Proving the ground-state spin of a seven-site cluster with 11 bonds as a site energy varies

The seven sites have one orbital each, and the 11 bonds are 1–2–3–4–5, 1–4, 1–5, 2–4, 2–5, 3–5, 3–6 and 3–7. The Hamiltonian is H = −t Σ hᵢⱼ + U Σ nᵢ↑nᵢ↓, where hᵢⱼ = Σσ (c†ᵢσ cⱼσ + h.c.) hops along a bond. Here t = 1 and U = 4, so energies are in units of t.

Let H(λ) be this Hamiltonian with the energy of site 1 raised by λ. E(S) is the finite model's lowest energy with nine electrons and total spin S. Which spin is lowest at each point of 1.5 ≤ λ ≤ 6?

Lower bounds are rounded down, intervals where the spin is proved are rounded inwards, and those that contain a crossing outwards. Percentages come from the printed intervals.

Values on a grid prove nothing in between, but each E is a minimum of functions linear in λ, and so is concave. It therefore lies above the chord through any two lower bounds, between their points, and below the straight line ⟨H(λ)⟩ of any one trial state, whose slope is that state's occupation of the shifted sites. The lower bounds below come from verified Cholesky factorizations (the numbers of multiplets are 490 for S = 1/2 and 224 for S = 3/2; 0.6 s in all), and the lines from the lowest state at each point, rounded upwards.

λ | E(1/2) ≥ | line above E(1/2) | E(3/2) ≥ | line above E(3/2) | other spins ≥
1.5 | 4.2398 | 2.7603 + 0.9865λ | 4.1583 | 2.4931 + 1.1102λ | 5.0069
2.2 | 4.9134 | 2.8572 + 0.9347λ | 4.9138 | 2.6122 + 1.0463λ | 5.7948
3 | 5.6258 | 3.1146 + 0.8372λ | 5.7066 | 2.9565 + 0.9168λ | 6.6704
4 | 6.3650 | 3.862 + 0.6258λ | 6.4521 | 4.2495 + 0.5507λ | 7.7404
4.6 | 6.6961 | 4.4871 + 0.4803λ | 6.7254 | 4.9959 + 0.3761λ | 8.3734
4.85 | 6.8093 | 4.743 + 0.4261λ | 6.8131 | 5.2257 + 0.3274λ | 8.6357
5 | 6.8709 | 4.8894 + 0.3964λ | 6.8603 | 5.3459 + 0.303λ | 8.7926
6 | 7.1874 | 5.6832 + 0.2508λ | 7.1033 | 5.9296 + 0.1957λ | 9.8331

The lines above E(3/2) from λ = 5 and 6 meet at λ ≈ 5.4399, at a height of 6.9942. The nearest rival chord, under E(1/2), is at 7.0101 there and clears both ends too, so S = 3/2 on that whole interval. Between λ = 1.5 and 2.2, the chord under E(1/2) minus the line 2.4931 + 1.1102λ above E(3/2) goes from 0.0814 to −0.02214, which gives S = 3/2 from 1.5 up to 2.050. Between λ = 4.85 and 5, the chord under E(3/2) minus the line 4.743 + 0.4261λ above E(1/2) goes from 0.003515 to −0.0132, which gives S = 1/2 from 4.85 up to 4.881. The points were chosen one at a time, each near the middle of a long stretch that was still open. Using every interval's chords and the lines from its two ends, they decide this much:

point added | proved | share of the range left open
1.5 and 6 | S = 3/2 on (1.5, 1.67) and (5.82, 6) | 92%
4 | S = 3/2 on (1.5, 1.81) and (5.62, 6); S = 1/2 on (3.71, 4.28) | 72%
3 | S = 3/2 on (1.5, 1.93) and (5.62, 6); S = 1/2 on (2.59, 4.28) | 44%
5 | S = 3/2 on (1.5, 1.93) and (4.96, 6); S = 1/2 on (2.59, 4.39) | 27%
2.2 | S = 3/2 on (1.5, 2.19) and (4.96, 6); S = 1/2 on (2.2, 4.39) | 13%
4.6 | S = 3/2 on (1.5, 2.19) and (4.93, 6); S = 1/2 on (2.2, 4.81) | 2.9%
4.85 | S = 3/2 on (1.5, 2.192) and (4.902, 6); S = 1/2 on (2.199, 4.881) | 0.62%

The quartet and the doublet cross somewhere in 2.192 ≤ λ ≤ 2.199. At λ = 2.2 their lines' slopes are 1.0463 and 0.9347, so raising λ favours the doublet. The doublet and the quartet cross somewhere in 4.881 ≤ λ ≤ 4.902. At λ = 4.85 their lines' slopes are 0.4261 and 0.3274, so raising λ favours the quartet.